Choosing operators to bound an observable: 4 electrons in 5 orbitals of vinylborane with its H4–C1–C2–B dihedral at 20°

Vinylborane (C₂H₅B, SMILES C=CB, with its heavy atoms numbered from the left), turned about its C1–C2 bond so that the dihedral H4–C1–C2–B is 20° (from 0°). Bond lengths in Å: C1–C2 1.33; C1–H4 1.08. We keep 4 electrons in 5 localized RHF/6-31G* orbitals, and freeze the other 18. Filled in the mean field: 1 = σ(C1–H4), 2 = π(C1–C2). Empty: 3 = p(B), 4 = π*(C1–C2), 5 = σ*(C1–H4).

Let a_p and b_p remove an up and a down electron from orbital p, and E_pq = a_p†a_q + b_p†b_q. Then H = Σ h_pq E_pq + ½ Σ (pq|rs) (E_pq E_rs − δ_qr E_ps) is defined by these rounded integrals, with h_pq = h_qp and (pq|rs) = (qp|rs) = (rs|pq). Any others are set to zero. That can drop small repulsion integrals, apart from their mean field, which we add to h. With that and the rounding, this H is only a model of the active space. Energies are in millihartree.
h11 = −2089, h22 = −1505, h33 = −729, h44 = −1299, h55 = −1169, h12 = 18, h13 = 4, h14 = 5, h15 = −129, h23 = 132, h24 = −181, h34 = 129, h35 = −8, h45 = −23
(11|11) = 705, (11|22) = 353, (11|33) = 199, (11|44) = 406, (11|55) = 648, (22|22) = 431, (22|33) = 270, (22|44) = 452, (22|55) = 352, (33|33) = 466, (33|44) = 258, (33|55) = 197, (44|44) = 507, (44|55) = 405, (55|55) = 648
(12|12) = 15, (14|14) = 26, (15|15) = 157, (23|23) = 30, (24|24) = 129, (25|25) = 10, (34|34) = 13, (45|45) = 19
(11|13) = −4, (11|14) = −5, (11|15) = 6, (11|23) = −43, (11|24) = 107, (11|34) = −28, (11|45) = −2, (22|12) = −2, (22|15) = 67, (22|23) = −49, (22|24) = −13, (22|34) = 7, (22|45) = −2, (33|13) = 2, (33|14) = 2, (33|15) = 13, (33|23) = 49, (33|24) = −45, (33|34) = 13, (33|35) = −2, (44|12) = −2, (44|14) = −2, (44|15) = 89, (44|23) = −62, (44|24) = 5, (44|34) = 4, (44|45) = −3, (55|13) = −4, (55|14) = −4, (55|15) = −9, (55|23) = −45, (55|24) = 102, (55|34) = −27, (55|45) = −2
(12|13) = −4, (12|14) = 19, (12|25) = 10, (12|35) = −3, (12|45) = 14, (13|14) = −5, (13|25) = −3, (13|45) = −4, (14|25) = 13, (14|35) = −4, (14|45) = 20, (15|23) = −17, (15|24) = 35, (15|34) = −9, (15|35) = −2, (23|24) = −7, (24|34) = −38, (25|35) = −3, (25|45) = 13, (35|45) = −4

E₀ is the lowest energy of this finite-basis H for 4 electrons with total spin 0. ⟨H⟩ is linear in the moments γ_pq = ⟨E_pq⟩ and Γ(pq|rs) = ⟨E_pq E_rs⟩ − δ_qr γ_ps, the spin-free one- and two-electron reduced density matrices (RDMs). As H is real, we can take the state to be real, with γ_pq = γ_qp and Γ(pq|rs) = Γ(rs|pq) = Γ(qp|sr). Minimizing ⟨H⟩ over all values of the moments that meet a chosen set of necessary conditions is a semidefinite program, and gives a lower bound (the variational 2-RDM method, or bootstrap).

Our operators are the excitations E_pq, the triplet excitations M_pq = √6 b_p†a_q, the singlet pairs S_pq = b_q a_p + b_p a_q, the triplet pairs T_pq = √6 a_q a_p, the hole pairs S† and T†, and c_p = √2 a_p and c†. The square roots only clear fractions. Averaging a state over all directions of its spin leaves γ and Γ unchanged, so we always do so, for trial states too. Then γ and Γ determine the averages of our operators' products. Normal ordering gives
⟨E_pq†E_rs⟩ = δ_pr γ_qs + Γ(qp|rs)
⟨M_pq†M_rs⟩ = 3δ_pr γ_qs − Γ(qp|rs) − 2Γ(qs|rp)
⟨S_pq†S_rs⟩ = Γ(pr|qs) + Γ(ps|qr)
⟨T_pq†T_rs⟩ = Γ(pr|qs) − Γ(ps|qr)
For holes, add 2δ_pq w_rs + 2δ_rs w_pq − δ_ps w_rq − δ_rq w_ps to each Γ(pq|rs), where w = δ − γ.

The N-representability conditions that we impose are:
- Sum rules, two for the number of electrons and one for the total spin: Σ γ_pp = 4, Σ_r Γ(pq|rr) = 3γ_pq and Σ_r Γ(pr|rq) = 0.
- Box bounds: 0 ≤ γ_pp ≤ 2, 0 ≤ Γ(pp|qq) ≤ 4, and any other γ is within ±1 and Γ within ±2.
- ⟨A†A⟩ ≥ 0 for each single operator A above.
- The square O†O has ⟨O†O⟩ ≥ 0 for every real combination O of the operators in a chosen basis, so that their moment matrix ⟨A†B⟩ is positive semidefinite. It has a block for each type of operator, and the constant 1 counts as type E. Complete blocks give the P (S, T), Q (S†, T†) and G (E, M) conditions.

This H is small enough to diagonalize, so we do that first. To make a trial state, we take the main kets of the exact lowest state, and optimize and round their amplitudes. This trial state, which we don't normalize, gives an upper bound. In its kets, pq creates the singlet pair a_p†b_q† + a_q†b_p†, and pp creates a_p†b_p†.
ψ = 500|11 22⟩ − 96|11 44⟩ − 43|22 55⟩ + 19|11 34⟩ − 15|11 33⟩ + 9|12 45⟩ + 9|44 55⟩ − 7|22 44⟩ + 6|11 24⟩ − 5|11 23⟩ + 4|15 23⟩ − 3|11 45⟩ − 3|15 24⟩ − 2|12 35⟩ + 2|15 44⟩ − 2|34 55⟩
Its energy is U ≈ −4713.070, and its correlation energy, counted from its first ket, is 43. The orbitals hold 1.98, 1.92, 0.01, 0.08 and 0.02 electrons, each rounded separately. By the gap we mean U minus the lower bound, and by a gain or loss a rise or fall of the lower bound. We also solve with complete blocks beforehand, and use that bound and E₀ to judge our progress and decide when to stop.

We want to bound X = γ55 in the lowest state with this number and spin. It is the number of electrons in orbital 5, and is 0.0170 in ψ. That lowest state has ⟨H⟩ ≤ U, so we add that to the conditions, and find the least and the greatest X that they allow. We start from the 64 operators that come nearest to annihilating ψ, add 7 by a greedy search for the energy's bound, and drop 22 that add little to it. That gives this basis:
Block E: E12, E15, E23, E24, E33, E43, E45, E51, E53, E55
Block M: M12, M13, M14, M15, M22, M25, M33, M35, M44, M45, M52, M53, M54
Block S: all but S11, S12, S14, S22, S35 and S44
Block S†: all but S35†, S45† and S55†
Block T: T23, T24, T34, T35, T45

We first find the interval that complete blocks allow, so that we can stop if ours gets nearly as narrow. At each step we look for single operators or groups of up to three that would rule out the solution at either end, and shortlist them by cheap estimates that use ψ. We try each candidate by solving for both ends again, and keep the one that narrows the interval most per operator. Those that we show or work through are picked afterwards: the winner, the best for each end and for the energy, and a sample that favours the better ones. We give each with the lowest eigenvalue that its block would have at each end's solution, and with what it would gain for the energy's own lower bound. The ends are rounded outwards, and their rises and falls follow from the rounded ends. Choices are made before rounding, and ties or very near ties are broken arbitrarily. Gains, losses and computed bounds follow from the rounded gaps, so a very small gain or loss shows as zero. Moments, matrix entries, weights and other diagnostics are each rounded from unrounded values, so they can disagree in the last digits, or show as zero when small. Numbers are computed in floating point unless they are called proved. Proved bounds are also rounded outwards, and the proof rounds U up. By the minimizer we mean the optimal moments, taken near their analytic centre if they aren't unique.

Step 1. Now 0.000 ≤ X ≤ 0.261, and the gap is 62.0. We try 29 candidates, and show 10.
The solution with the greatest X has Γ(15|15) = −0.79 (−0.17 in ψ; coefficient 157 in ⟨H⟩, counting every term with this moment), Γ(11|11) = 1.58 (1.98 in ψ), γ11 = 1.74, γ55 = 0.26 and Γ(55|55) = 0.06. For O = S11† + 0.4 S55†,
⟨O†O⟩ = [4 − 4γ11 + 2Γ(11|11)] + 0.16[4 − 4γ55 + 2Γ(55|55)] + 1.6Γ(15|15) = 0.20 + 0.49 − 1.26 = −0.57, against 0.39 in ψ.
add | eigenvalue at the least X | at the greatest | rise of the least X | fall of the greatest | gain for the energy
1 | −0.0050 | −0.071 | 0.000 | 0.011 | 1.1
E25, E31 | −0.50 | −0.052 | 0.000 | 0.001 | 0.6
E42 | −0.34 | −0.14 | 0.000 | 0.016 | 9.5
M24, M51 | −0.076 | −1.6 | 0.000 | 0.046 | 5.5
M31 | −0.042 | −0.16 | 0.000 | 0.003 | 2.4
M32 | −0.35 | −0.050 | 0.000 | 0.000 | 0.4
M34, M43 | −1.4 | −3.1 | 0.000 | 0.004 | 6.8
S11 | −0.000003 | −0.63 | 0.000 | 0.051 | 10.9
S55† | 0.0057 | −0.71 | 0.000 | 0.067 | 9.0
T12 | −0.63 | −0.19 | 0.000 | 0.001 | 1.1
We keep S55†, which puts a singlet pair into σ*(C1–H4).

Step 2. Now 0.000 ≤ X ≤ 0.194, and the gap is 53.0. We try 27 candidates, and show 6.
The solution with the greatest X has Γ(24|24) = −0.65 (−0.37 in ψ; coefficient 129 in ⟨H⟩), γ22 = 1.74, γ44 = 0.12 and Γ(24|42) = 0.01. For O = E24 + 0.4 E42,
⟨O†O⟩ = [γ44 + Γ(24|42)] + 0.16[γ22 + Γ(24|42)] + 0.8Γ(24|24) = 0.130 + 0.280 − 0.520 = −0.110, against 0.088 in ψ.
add | at the least | at the greatest | rise | fall | energy
E42 | −0.34 | −0.20 | 0.000 | 0.028 | 12.9
E44 | −0.22 | −0.14 | 0.000 | 0.008 | 2.6
S11 | −0.000003 | −0.28 | 0.000 | 0.021 | 5.5
S14 | −0.044 | −0.33 | 0.000 | 0.005 | 1.0
T12 | −0.63 | −0.080 | 0.000 | 0.001 | 1.4
T12†, T35†, T45† | −0.53 | 0.28 | 0.000 | 0.000 | 0.2
We keep E42, which moves an electron from π(C1–C2) to π*(C1–C2).

Step 3. Now 0.000 ≤ X ≤ 0.166, and the gap is 40.1. We try 25 candidates, and show 8.
The solution with the least X has Γ(11|33) = 0.17 (0.01 in ψ) and Γ(15|23) = 0.44 (0.04 in ψ; coefficient −34 in ⟨H⟩). For A = M25, B = M13 and C = M31,
⟨A†A⟩ = 3γ55 − 2Γ(22|55) − Γ(25|52) = 0
⟨A†B⟩ = −2Γ(12|53) − Γ(13|52) = 0, ⟨B†B⟩ = 3γ33 − 2Γ(11|33) − Γ(13|31) = 0.04
⟨A†C⟩ = −Γ(13|25) − 2Γ(15|23) = −0.39, ⟨B†C⟩ = −3Γ(13|13) = −0.51, ⟨C†C⟩ = 3γ11 − 2Γ(11|33) − Γ(13|31) = 5.56
So O = A + 0.7B + 0.1C has ⟨O†O⟩ = −0.074, against 0.052 in ψ.
add | at the least | at the greatest | rise | fall | energy
M24, M51 | −0.20 | −0.84 | 0.000 | 0.017 | 4.7
M31 | −0.069 | −0.047 | 0.000 | 0.002 | 0.6
M34 | −0.42 | −0.22 | 0.000 | 0.001 | 0.3
S44 | −3.1 | −3.3 | 0.000 | 0.023 | 10.5
S45† | −0.21 | −0.51 | 0.000 | 0.022 | 7.5
T14 | −0.29 | −0.32 | 0.000 | 0.001 | 0.2
T12†, T35†, T45† | −0.15 | 0.17 | 0.000 | 0.000 | 0.0
T15†, T25† | 0.12 | −0.14 | 0.000 | 0.001 | 0.0
We keep S44, which takes a singlet pair from π*(C1–C2).

Step 4. Now 0.0000 ≤ X ≤ 0.1430, and the gap is 29.55. We try 25 candidates, and show 11.
The solution with the greatest X has Γ(14|25) = −0.99 (−0.02 in ψ; coefficient 26 in ⟨H⟩) and Γ(11|22) = 3.51 (3.81 in ψ). For A = S12† and B = S45†,
⟨A†A⟩ = 2 − γ11 − γ22 + Γ(11|22) + Γ(12|21) = 0.08
⟨A†B⟩ = Γ(14|25) + Γ(15|24) = −1.06, ⟨B†B⟩ = 2 − γ44 − γ55 + Γ(44|55) + Γ(45|54) = 1.85
So O = A + 0.5B has ⟨O†O⟩ = −0.52, against 0.40 in ψ.
add | at the least | at the greatest | rise | fall | energy
E14, E52 | −0.13 | −0.42 | 0.0002 | 0.0105 | 5.23
E22 | −0.0036 | −0.060 | 0.0000 | 0.0078 | 1.66
E25, E31, E41 | −0.18 | −0.38 | 0.0005 | 0.0102 | 5.51
E25, E41 | −0.15 | −0.38 | 0.0004 | 0.0101 | 5.45
M31 | −0.012 | −0.0062 | 0.0000 | 0.0003 | 0.20
M42 | −0.22 | −0.64 | 0.0005 | 0.0083 | 4.52
S12 | −0.15 | −0.47 | 0.0005 | 0.0140 | 6.14
S45† | −0.14 | −0.50 | 0.0003 | 0.0236 | 8.09
T12 | −0.10 | −0.15 | 0.0004 | 0.0012 | 1.24
T14 | −0.010 | −0.37 | 0.0000 | 0.0020 | 0.31
T15†, T25† | 0.060 | −0.12 | 0.0000 | 0.0009 | 0.01
We keep S45†, which puts a singlet pair into π*(C1–C2) and σ*(C1–H4).

Step 5. Now 0.0003 ≤ X ≤ 0.1194, and the gap is 21.46. We try 30 candidates, and show 11.
The solution with the greatest X has Γ(44|44) = 0.02 (0.07 in ψ), Γ(24|24) = −0.46 (−0.37 in ψ; coefficient 129 in ⟨H⟩) and Γ(22|22) = 1.76. For O = S44 + 0.2 S22,
⟨O†O⟩ = 2Γ(44|44) + 0.08Γ(22|22) + 0.8Γ(24|24) = 0.040 + 0.141 − 0.368 = −0.187, against 0.001 in ψ.
add | at the least | at the greatest | rise | fall | energy
1 | −0.0019 | −0.042 | 0.0000 | 0.0051 | 0.64
E11, E22 | −0.0092 | −0.11 | 0.0002 | 0.0218 | 2.52
E22 | −0.0026 | −0.058 | 0.0000 | 0.0075 | 0.91
E32 | −0.049 | −0.081 | 0.0007 | 0.0099 | 3.41
M24, M42, M51 | −0.030 | −0.32 | 0.0009 | 0.0171 | 4.30
M41 | −0.021 | −0.039 | 0.0002 | 0.0020 | 0.49
S22 | −0.12 | −0.27 | 0.0006 | 0.0274 | 6.29
T12 | −0.027 | −0.056 | 0.0002 | 0.0015 | 0.23
T14 | −0.060 | −0.054 | 0.0001 | 0.0005 | 0.16
T15 | −0.0044 | −0.14 | 0.0000 | 0.0016 | 0.21
T12†, T35† | −0.010 | 0.069 | 0.0000 | 0.0000 | 0.00
We keep S22, which takes a singlet pair from π(C1–C2).

Step 6. Now 0.0009 ≤ X ≤ 0.0920, and the gap is 15.17. We try 29 candidates, and show 7.
The solution with the greatest X has Γ(15|15) = −0.39 (−0.17 in ψ; coefficient 157 in ⟨H⟩), Γ(11|11) = 1.91 and Γ(55|55) = 0.01. For O = S55 + 0.2 S11,
⟨O†O⟩ = 2Γ(55|55) + 0.08Γ(11|11) + 0.8Γ(15|15) = 0.020 + 0.153 − 0.312 = −0.139, against 0.051 in ψ.
add | at the least | at the greatest | rise | fall | energy
E11, E22 | −0.0094 | −0.10 | 0.0004 | 0.0159 | 1.85
E13, E14, E54 | −0.013 | −0.17 | 0.0001 | 0.0087 | 1.30
E32 | −0.022 | −0.056 | 0.0009 | 0.0096 | 2.91
E44 | −0.012 | −0.051 | 0.0003 | 0.0033 | 1.08
M24 | −0.011 | −0.0078 | 0.0002 | 0.0000 | 0.01
M24, M32, M42 | −0.030 | −0.018 | 0.0007 | 0.0004 | 0.27
S11 | −0.011 | −0.16 | 0.0007 | 0.0178 | 3.72
We keep S11, which takes a singlet pair from σ(C1–H4).

Step 7. Now 0.0016 ≤ X ≤ 0.0742, and the gap is 11.45. We try 29 candidates, and show 5.
The solution with the least X has γ15 = −0.036 (−0.002 in ψ; coefficient −258 in ⟨H⟩) and γ24 = 0.023 (0.017 in ψ; coefficient −362 in ⟨H⟩). For A = T12†, B = T14† and C = T25†,
⟨A†A⟩ = 6 − 3γ11 − 3γ22 + Γ(11|22) − Γ(12|21) = 0.014
⟨A†B⟩ = −3γ24 + Γ(11|24) − Γ(12|41) = −0.007, ⟨B†B⟩ = 6 − 3γ11 − 3γ44 + Γ(11|44) − Γ(14|41) = 0.010
⟨A†C⟩ = 3γ15 + Γ(12|25) − Γ(15|22) = −0.049, ⟨B†C⟩ = Γ(12|45) − Γ(15|42) = −0.036, ⟨C†C⟩ = 6 − 3γ22 − 3γ55 + Γ(22|55) − Γ(25|52) = 0.27
So O = A + B + 0.3C has ⟨O†O⟩ = −0.017, against 0.045 in ψ.
add | at the least | at the greatest | rise | fall | energy
E14 | −0.0024 | −0.036 | 0.0000 | 0.0006 | 0.12
E32 | −0.024 | −0.041 | 0.0015 | 0.0067 | 2.41
M43 | −0.0081 | −0.073 | 0.0000 | 0.0035 | 0.37
T14 | −0.013 | −0.12 | 0.0001 | 0.0007 | 0.11
T12†, T14†, T25† | −0.0085 | 0.0023 | 0.0001 | 0.0000 | 0.01
We keep E32, which moves an electron from π(C1–C2) to p(B).

Step 8. Now 0.0031 ≤ X ≤ 0.0675, and the gap is 9.04. We try 29 candidates, and show 10.
The solution with the greatest X has Γ(14|25) = −0.26 (−0.02 in ψ; coefficient 26 in ⟨H⟩), Γ(11|22) = 3.72, Γ(12|21) = −1.83, Γ(15|24) = −0.11, Γ(44|55) = 0.052 and Γ(45|54) = −0.011. For O = S45 + 0.2 S12,
⟨O†O⟩ = [Γ(44|55) + Γ(45|54)] + 0.04[Γ(11|22) + Γ(12|21)] + 0.4[Γ(14|25) + Γ(15|24)] = 0.041 + 0.076 − 0.148 = −0.031, against 0.048 in ψ.
add | at the least | at the greatest | rise | fall | energy
1 | −0.0015 | −0.0029 | 0.0001 | 0.0005 | 0.20
E25, E31, E34 | −0.044 | −0.24 | 0.0006 | 0.0026 | 0.74
M11 | −0.0017 | −0.050 | 0.0004 | 0.0013 | 0.35
M34 | −0.093 | −0.56 | 0.0001 | 0.0011 | 0.10
M41 | −0.0079 | −0.011 | 0.0002 | 0.0006 | 0.20
S12 | −0.0091 | −0.047 | 0.0009 | 0.0056 | 1.04
S12, S35 | −0.077 | −0.53 | 0.0018 | 0.0094 | 2.11
S35† | −0.045 | −0.20 | 0.0009 | 0.0051 | 1.44
T15 | −0.0019 | −0.062 | 0.0000 | 0.0009 | 0.14
T12†, T14†, T25† | −0.0039 | −0.014 | 0.0001 | 0.0001 | 0.01
We keep S12, which takes a singlet pair from σ(C1–H4) and π(C1–C2).

Step 9. Now 0.0040 ≤ X ≤ 0.0619, and the gap is 8.00. We try 26 candidates, and show 10.
The solution with the least X has Γ(13|25) = 0.24 (−0.01 in ψ; coefficient −6 in ⟨H⟩). For A = T35, B = T45 and C = T12,
⟨A†A⟩ = Γ(33|55) − Γ(35|53) = 0.0064
⟨A†B⟩ = Γ(34|55) − Γ(35|54) = −0.0060, ⟨B†B⟩ = Γ(44|55) − Γ(45|54) = 0.006
⟨A†C⟩ = Γ(13|25) − Γ(15|23) = 0.224, ⟨B†C⟩ = Γ(14|25) − Γ(15|24) = −0.02, ⟨C†C⟩ = Γ(11|22) − Γ(12|21) = 5.74
So O = A + 0.5B − 0.04C has ⟨O†O⟩ = −0.0060, against 0.012 in ψ.
add | at the least | at the greatest | rise | fall | energy
E35 | −0.0032 | −0.0017 | 0.0000 | 0.0000 | 0.04
E44 | −0.0088 | −0.044 | 0.0005 | 0.0047 | 1.19
M21 | −0.0081 | −0.017 | 0.0001 | 0.0004 | 0.16
M41 | −0.0056 | −0.0068 | 0.0002 | 0.0003 | 0.14
S35 | −0.087 | −0.39 | 0.0009 | 0.0038 | 1.07
T12 | −0.0049 | −0.0049 | 0.0000 | 0.0000 | 0.04
T13 | −0.0032 | −0.061 | 0.0000 | 0.0006 | 0.19
T14 | −0.12 | −0.13 | 0.0000 | 0.0006 | 0.27
T14†, T15†, T24† | 0.0079 | −0.025 | 0.0000 | 0.0002 | 0.00
T14†, T15†, T25† | 0.0064 | −0.019 | 0.0000 | 0.0001 | 0.00
We keep E44, which counts the electrons in π*(C1–C2).

Step 10. Now 0.0045 ≤ X ≤ 0.0572, and the gap is 6.81. We try 26 candidates, and show 8.
The solution with the greatest X has Γ(23|45) = −0.18 (0.00 in ψ; coefficient 0 in ⟨H⟩) and Γ(13|25) = 0.36 (−0.01 in ψ; coefficient −6 in ⟨H⟩). For A = M43, B = M13 and C = M52,
⟨A†A⟩ = 3γ33 − 2Γ(33|44) − Γ(34|43) = 0.03
⟨A†B⟩ = −Γ(13|34) − 2Γ(14|33) = 0.010, ⟨B†B⟩ = 3γ33 − 2Γ(11|33) − Γ(13|31) = 0.04
⟨A†C⟩ = −2Γ(23|45) − Γ(25|43) = 0.53, ⟨B†C⟩ = −Γ(13|25) − 2Γ(15|23) = −0.47, ⟨C†C⟩ = 3γ22 − 2Γ(22|55) − Γ(25|52) = 5.63
So O = A − 0.8B − 0.2C has ⟨O†O⟩ = −0.10, against 0.21 in ψ.
add | at the least | at the greatest | rise | fall | energy
E25, E31 | −0.029 | −0.058 | 0.0005 | 0.0012 | 0.51
M23 | −0.020 | −0.44 | 0.0000 | 0.0005 | 0.10
M23, M51 | −0.059 | −0.50 | 0.0006 | 0.0037 | 1.02
M34 | −0.040 | −0.37 | 0.0001 | 0.0005 | 0.22
M41 | −0.0037 | −0.0023 | 0.0001 | 0.0001 | 0.05
M43 | −0.011 | −0.089 | 0.0002 | 0.0014 | 0.25
S35 | −0.071 | −0.39 | 0.0010 | 0.0040 | 1.10
S35† | −0.034 | −0.13 | 0.0008 | 0.0032 | 0.97
We keep S35, which takes a singlet pair from p(B) and σ*(C1–H4).

Step 11. Now 0.0055 ≤ X ≤ 0.0532, and the gap is 5.71. We try 24 candidates, and show 9.
The solution with the greatest X has Γ(12|21) = −1.853 (−1.90 in ψ; coefficient 15 in ⟨H⟩), γ11 = 1.947 (1.98 in ψ), γ22 = 1.908, Γ(11|11) = 1.942, Γ(11|22) = 3.765 and Γ(22|22) = 1.901. For O = M11 + 0.9 M22,
⟨O†O⟩ = [3γ11 − 3Γ(11|11)] + 0.81[3γ22 − 3Γ(22|22)] − 1.8[Γ(11|22) + 2Γ(12|21)] = 0.015 + 0.017 − 0.106 = −0.074, against 0.0033 in ψ.
add | at the least | at the greatest | rise | fall | energy
E13 | −0.0037 | −0.013 | 0.0000 | 0.0001 | 0.04
E14 | −0.0018 | −0.014 | 0.0000 | 0.0002 | 0.05
E25 | −0.0013 | −0.011 | 0.0000 | 0.0001 | 0.03
E54 | −0.0021 | −0.0014 | 0.0000 | 0.0000 | 0.01
M11 | −0.0054 | −0.060 | 0.0001 | 0.0022 | 0.45
M34, M42, M51 | −0.013 | −0.064 | 0.0004 | 0.0024 | 0.58
M55 | −0.0056 | −0.052 | 0.0001 | 0.0022 | 0.45
S14 | −0.0046 | −0.027 | 0.0002 | 0.0017 | 0.32
T13 | −0.0034 | −0.0093 | 0.0000 | 0.0000 | 0.02
We keep M11, which flips the spin in σ(C1–H4).

Step 12. Now 0.0056 ≤ X ≤ 0.0510, and the gap is 5.26. We try 24 candidates, and show 8.
The solution with the least X has Γ(22|55) = 0.002 (0.030 in ψ) and Γ(25|52) = −0.002 (−0.016 in ψ; coefficient 10 in ⟨H⟩). For A = T35, B = T25 and C = T45,
⟨A†A⟩ = Γ(33|55) − Γ(35|53) = 0.0008
⟨A†B⟩ = Γ(23|55) − Γ(25|53) = −0.0027, ⟨B†B⟩ = Γ(22|55) − Γ(25|52) = 0.0041
⟨A†C⟩ = Γ(34|55) − Γ(35|54) = −0.0031, ⟨B†C⟩ = Γ(24|55) − Γ(25|54) = 0.0003, ⟨C†C⟩ = Γ(44|55) − Γ(45|54) = 0.012
So O = A + 0.5B + 0.2C has ⟨O†O⟩ = −0.0016, against 0.012 in ψ.
add | at the least | at the greatest | rise | fall | energy
E13, E54 | −0.015 | −0.055 | 0.0001 | 0.0028 | 0.44
E34 | −0.0089 | −0.012 | 0.0000 | 0.0001 | 0.02
E54 | −0.0040 | −0.037 | 0.0001 | 0.0027 | 0.41
M34, M42, M51 | −0.014 | −0.046 | 0.0005 | 0.0022 | 0.52
M51 | −0.0059 | −0.030 | 0.0001 | 0.0014 | 0.25
S14 | −0.0051 | −0.025 | 0.0002 | 0.0018 | 0.36
T25 | −0.0013 | −0.0069 | 0.0000 | 0.0001 | 0.03
T13†, T14†, T25† | 0.0006 | −0.024 | 0.0000 | 0.0006 | 0.03
We keep E54, which moves an electron from π*(C1–C2) to σ*(C1–H4).

Step 13. Now 0.0057 ≤ X ≤ 0.0483, and the gap is 4.85. We try 22 candidates, and show 8.
The solution with the greatest X has Γ(15|15) = −0.29 (−0.17 in ψ; coefficient 157 in ⟨H⟩). For A = M15, B = M44 and C = M51,
⟨A†A⟩ = 3γ55 − 2Γ(11|55) − Γ(15|51) = 0.140
⟨A†B⟩ = −2Γ(14|45) − Γ(15|44) = 0.0247, ⟨B†B⟩ = 3γ44 − 3Γ(44|44) = 0.018
⟨A†C⟩ = −3Γ(15|15) = 0.870, ⟨B†C⟩ = −2Γ(14|45) − Γ(15|44) = 0.025, ⟨C†C⟩ = 3γ11 − 2Γ(11|55) − Γ(15|51) = 5.85
So O = A − 0.8B − 0.14C has ⟨O†O⟩ = −0.011, against 0.027 in ψ.
add | at the least | at the greatest | rise | fall | energy
E34 | −0.012 | −0.026 | 0.0001 | 0.0001 | 0.04
M21 | −0.0028 | −0.020 | 0.0001 | 0.0003 | 0.07
M24 | −0.0010 | −0.0037 | 0.0000 | 0.0001 | 0.05
M24, M42, M51 | −0.020 | −0.14 | 0.0008 | 0.0054 | 1.13
M34, M51 | −0.022 | −0.056 | 0.0001 | 0.0007 | 0.21
M51 | −0.0055 | −0.018 | 0.0001 | 0.0006 | 0.15
S14 | −0.0077 | −0.029 | 0.0001 | 0.0010 | 0.14
S35† | −0.00010 | −0.0044 | 0.0000 | 0.0004 | 0.04
We keep M24, M42 and M51.

Step 14. Now 0.0065 ≤ X ≤ 0.0429, and the gap is 3.72. We try 19 candidates, and show 10.
The solution with the greatest X has Γ(22|23) = −0.005 (−0.019 in ψ; coefficient −98 in ⟨H⟩) and γ34 = −0.028 (−0.017 in ψ; coefficient 258 in ⟨H⟩). For A = M23, B = M24, C = M22 and D = M42,
⟨A†A⟩ = 3γ33 − 2Γ(22|33) − Γ(23|32) = 0.033
⟨A†B⟩ = 3γ34 − 2Γ(22|34) − Γ(23|42) = −0.081, ⟨B†B⟩ = 3γ44 − 2Γ(22|44) − Γ(24|42) = 0.251
⟨A†C⟩ = 3γ23 − 3Γ(22|23) = −0.019, ⟨B†C⟩ = 3γ24 − 3Γ(22|24) = −0.036, ⟨C†C⟩ = 3γ22 − 3Γ(22|22) = 0.029
⟨A†D⟩ = −3Γ(23|24) = −0.24, ⟨B†D⟩ = −3Γ(24|24) = 1.12, ⟨C†D⟩ = −3Γ(22|24) = −0.10, ⟨D†D⟩ = 3γ22 − 2Γ(22|44) − Γ(24|42) = 5.70
So O = A + 0.8B + 0.7C − 0.1D has ⟨O†O⟩ = −0.049, against 0.0040 in ψ.
add | at the least | at the greatest | rise | fall | energy
E21 | −0.0033 | −0.011 | 0.0001 | 0.0001 | 0.07
E25 | −0.00021 | −0.0040 | 0.0000 | 0.0002 | 0.02
E34 | −0.026 | −0.027 | 0.0001 | 0.0001 | 0.06
M23 | −0.0064 | −0.027 | 0.0001 | 0.0012 | 0.21
M32 | −0.0050 | −0.013 | 0.0001 | 0.0009 | 0.22
S14 | −0.020 | −0.045 | 0.0000 | 0.0006 | 0.10
T14 | −0.057 | −0.063 | 0.0000 | 0.0002 | 0.05
T15 | −0.0055 | −0.020 | 0.0001 | 0.0006 | 0.10
T14†, T15† | 0.0034 | −0.0025 | 0.0000 | 0.0001 | 0.00
T15†, T25† | 0.0030 | −0.0015 | 0.0000 | 0.0001 | 0.00
We keep M23, which moves an electron from p(B) to π(C1–C2) and flips its spin.

Step 15. Now 0.0066 ≤ X ≤ 0.0417, and the gap is 3.51. We try 21 candidates, and show 10.
The solution with the greatest X has Γ(14|33) = −0.014 (0.000 in ψ; coefficient 4 in ⟨H⟩) and Γ(14|35) = 0.005 (0.000 in ψ; coefficient −8 in ⟨H⟩). For A = E14, B = E33, C = E53 and D = E12,
⟨A†A⟩ = γ44 + Γ(14|41) = 0.007
⟨A†B⟩ = Γ(14|33) = −0.0141, ⟨B†B⟩ = γ33 + Γ(33|33) = 0.014
⟨A†C⟩ = Γ(14|35) = 0.0048, ⟨B†C⟩ = Γ(33|35) = 0.000, ⟨C†C⟩ = γ33 + Γ(35|53) = 0.009
⟨A†D⟩ = γ24 + Γ(12|41) = −0.005, ⟨B†D⟩ = Γ(12|33) = −0.002, ⟨C†D⟩ = Γ(12|35) = 0.017, ⟨D†D⟩ = γ22 + Γ(12|21) = 0.035
So O = A + 0.7B − 0.7C + 0.4D has ⟨O†O⟩ = −0.017, against 0.0063 in ψ.
add | at the least | at the greatest | rise | fall | energy
1 | −0.00048 | −0.000042 | 0.0000 | 0.0000 | 0.00
E11 | −0.00045 | −0.000055 | 0.0000 | 0.0000 | 0.00
E14 | −0.0015 | −0.010 | 0.0001 | 0.0003 | 0.05
E21 | −0.0036 | −0.010 | 0.0002 | 0.0002 | 0.08
E25 | −0.00084 | −0.0047 | 0.0000 | 0.0003 | 0.04
M21 | −0.00093 | −0.0057 | 0.0000 | 0.0003 | 0.04
M32 | −0.0057 | −0.016 | 0.0002 | 0.0009 | 0.19
S35† | −0.00027 | −0.0032 | 0.0000 | 0.0001 | 0.02
T12†, T15†, T24† | 0.0023 | −0.010 | 0.0000 | 0.0003 | 0.02
T15†, T24† | 0.0024 | −0.0082 | 0.0000 | 0.0003 | 0.02
We keep M32, which moves an electron from π(C1–C2) to p(B) and flips its spin.

Step 16. Now 0.0068 ≤ X ≤ 0.0408, and the gap is 3.32. We try 21 candidates, and show 7.
The solution with the greatest X has Γ(14|33) = −0.012 (0.000 in ψ; coefficient 4 in ⟨H⟩). For A = M13, B = M43 and C = M44,
⟨A†A⟩ = 3γ33 − 2Γ(11|33) − Γ(13|31) = 0.007
⟨A†B⟩ = −Γ(13|34) − 2Γ(14|33) = 0.0125, ⟨B†B⟩ = 3γ33 − 2Γ(33|44) − Γ(34|43) = 0.016
⟨A†C⟩ = −Γ(13|44) − 2Γ(14|43) = 0.000, ⟨B†C⟩ = 3γ34 − 3Γ(34|44) = −0.016, ⟨C†C⟩ = 3γ44 − 3Γ(44|44) = 0.022
So O = A − B − 0.6C has ⟨O†O⟩ = −0.013, against 0.0018 in ψ.
add | at the least | at the greatest | rise | fall | energy
E13 | −0.038 | −0.054 | 0.0001 | 0.0001 | 0.03
E14 | −0.00067 | −0.0072 | 0.0000 | 0.0001 | 0.02
E21 | −0.0032 | −0.013 | 0.0002 | 0.0001 | 0.08
M34 | −0.046 | −0.15 | 0.0002 | 0.0002 | 0.06
M43 | −0.0063 | −0.010 | 0.0001 | 0.0001 | 0.03
T15 | −0.0048 | −0.021 | 0.0001 | 0.0005 | 0.10
T15†, T23†, T24† | 0.0006 | −0.012 | 0.0000 | 0.0002 | 0.03
We keep T15, which takes a triplet pair from σ(C1–H4) and σ*(C1–H4).

Step 17. Now 0.0069 ≤ X ≤ 0.0403, and the gap is 3.22. We try 20 candidates, and show 8.
The solution with the greatest X has Γ(12|45) = −0.053 (−0.023 in ψ; coefficient 28 in ⟨H⟩) and Γ(12|43) = −0.022 (0.000 in ψ; coefficient 0 in ⟨H⟩). For A = E43, B = E45 and C = E21,
⟨A†A⟩ = γ33 + Γ(34|43) = 0.013
⟨A†B⟩ = γ35 + Γ(34|45) = −0.003, ⟨B†B⟩ = γ55 + Γ(45|54) = 0.038
⟨A†C⟩ = Γ(12|43) = −0.022, ⟨B†C⟩ = Γ(12|45) = −0.053, ⟨C†C⟩ = γ11 + Γ(12|21) = 0.088
So O = A + B + 0.8C has ⟨O†O⟩ = −0.019, against 0.039 in ψ.
add | at the least | at the greatest | rise | fall | energy
E13 | −0.036 | −0.057 | 0.0001 | 0.0001 | 0.02
E21 | −0.0038 | −0.015 | 0.0005 | 0.0015 | 0.34
E22 | −0.00046 | −0.000052 | 0.0000 | 0.0000 | 0.00
E52 | −0.00024 | −0.00064 | 0.0000 | 0.0002 | 0.03
M41 | −0.0015 | −0.0057 | 0.0000 | 0.0001 | 0.02
M43 | −0.0061 | −0.011 | 0.0001 | 0.0001 | 0.02
S14 | −0.016 | −0.13 | 0.0001 | 0.0003 | 0.05
T25 | −0.0013 | −0.0091 | 0.0001 | 0.0005 | 0.08
We keep E21, which moves an electron from σ(C1–H4) to π(C1–C2).

Step 18. Now 0.0074 ≤ X ≤ 0.0388, and the gap is 2.881. We try 21 candidates, and show 7.
The solution with the least X has Γ(13|45) = −0.069 (0.00 in ψ; coefficient −8 in ⟨H⟩), Γ(15|43) = 0.040 (0.00 in ψ; coefficient −18 in ⟨H⟩), Γ(11|44) = 0.15, Γ(14|41) = −0.08, Γ(33|55) = 0.002 and Γ(35|53) = −0.002. For O = T35 + 0.4 T14,
⟨O†O⟩ = [Γ(33|55) − Γ(35|53)] + 0.16[Γ(11|44) − Γ(14|41)] + 0.8[Γ(13|45) − Γ(15|43)] = 0.004 + 0.037 − 0.087 = −0.046, against 0.036 in ψ.
add | at the least | at the greatest | rise | fall | energy
E13 | −0.042 | −0.033 | 0.0001 | 0.0002 | 0.035
E31 | −0.00073 | −0.00069 | 0.0000 | 0.0000 | 0.015
E34 | −0.020 | −0.011 | 0.0001 | 0.0001 | 0.029
M34 | −0.052 | −0.064 | 0.0002 | 0.0002 | 0.082
T14 | −0.041 | −0.018 | 0.0002 | 0.0002 | 0.074
T25 | −0.0012 | −0.0069 | 0.0000 | 0.0003 | 0.062
T14†, T15† | 0.0010 | −0.0024 | 0.0000 | 0.0001 | 0.008
We keep M34, which moves an electron from π*(C1–C2) to p(B) and flips its spin.

Step 19. Now 0.0076 ≤ X ≤ 0.0386, and the gap is 2.799. We try 21 candidates, and show 8.
The solution with the greatest X has Γ(13|42) = 0.024 (0.000 in ψ; coefficient 0 in ⟨H⟩). For A = T23 and B = T14,
⟨A†A⟩ = Γ(22|33) − Γ(23|32) = 0.0000
⟨A†B⟩ = Γ(12|43) − Γ(13|42) = −0.030, ⟨B†B⟩ = Γ(11|44) − Γ(14|41) = 0.23
So O = A + 0.1B has ⟨O†O⟩ = −0.0037, against 0.0023 in ψ.
add | at the least | at the greatest | rise | fall | energy
E14 | −0.00091 | −0.0049 | 0.0000 | 0.0002 | 0.021
E22 | −0.00016 | −0.00011 | 0.0000 | 0.0000 | 0.003
E35 | −0.00021 | −0.00088 | 0.0000 | 0.0001 | 0.010
M21 | −0.00034 | −0.0018 | 0.0000 | 0.0002 | 0.019
M41 | −0.00043 | −0.0012 | 0.0000 | 0.0001 | 0.011
S14 | −0.0014 | −0.0061 | 0.0001 | 0.0004 | 0.059
T14 | −0.0012 | −0.0060 | 0.0001 | 0.0003 | 0.073
T25 | −0.0011 | −0.0061 | 0.0000 | 0.0003 | 0.064
We keep S14, which takes a singlet pair from σ(C1–H4) and π*(C1–C2).

Step 20. Now 0.0077 ≤ X ≤ 0.0382, and the gap is 2.740. We try 21 candidates, and show 8.
The solution with the greatest X has Γ(22|55) = 0.059 (0.030 in ψ) and Γ(44|55) = 0.017 (0.003 in ψ). For A = E11, B = E22, C = E44 and D = E55,
⟨A†A⟩ = γ11 + Γ(11|11) = 3.919
⟨A†B⟩ = Γ(11|22) = 3.7629, ⟨B†B⟩ = γ22 + Γ(22|22) = 3.811
⟨A†C⟩ = Γ(11|44) = 0.1517, ⟨B†C⟩ = Γ(22|44) = 0.0014, ⟨C†C⟩ = γ44 + Γ(44|44) = 0.158
⟨A†D⟩ = Γ(11|55) = 0.0020, ⟨B†D⟩ = Γ(22|55) = 0.0586, ⟨C†D⟩ = Γ(44|55) = 0.0173, ⟨D†D⟩ = γ55 + Γ(55|55) = 0.070
So O = A − B − C + D has ⟨O†O⟩ = −0.016, against 0.010 in ψ.
add | at the least | at the greatest | rise | fall | energy
E11 | −0.00031 | −0.000082 | 0.0000 | 0.0000 | 0.004
E11, E22 | −0.0016 | −0.010 | 0.0004 | 0.0043 | 0.634
E13 | −0.0019 | −0.0067 | 0.0000 | 0.0002 | 0.014
E34 | −0.0011 | −0.0017 | 0.0000 | 0.0001 | 0.016
S35† | −0.00029 | −0.0017 | 0.0000 | 0.0001 | 0.016
T12 | −0.00029 | −0.00088 | 0.0000 | 0.0001 | 0.017
T14 | −0.0011 | −0.0024 | 0.0001 | 0.0002 | 0.061
T25 | −0.0010 | −0.0040 | 0.0000 | 0.0002 | 0.035
We keep E11 and E22.

We have added 23 operators. We stop here, because little is left to gain in this way. A greedy search for the energy's bound, in which we allow larger groups, would have added the constant, E11, E21, E32, E34, E42, E44, E54, M11, M23, M24, M32, M34, M42, M51, S11, S12, S22, S35, S44, S55†, T14 and T15 instead.
basis | least X | greatest X | energy's gap
chosen for X | 0.0081 | 0.0339 | 2.106
chosen for the energy | 0.0083 | 0.0337 | 2.026
complete | 0.0085 | 0.0329 | 1.897

For a proof, we bound H + fX from below with our basis, where 1/|f| is about the multiplier of the energy condition at each end. The certificates, rounded to rational numbers and verified in exact arithmetic, prove that in every state with this number and spin:
⟨H⟩ + 500X ≥ −4709.004, so ⟨H⟩ ≤ −4713.069 gives X ≥ 0.0081.
⟨H⟩ − 240X ≥ −4721.193, so ⟨H⟩ ≤ −4713.069 gives X ≤ 0.0339.
So we have proved 0.0081 ≤ X ≤ 0.0339 in the lowest state of this H with this number and spin. The exact state from our earlier diagonalization has X ≈ 0.0172.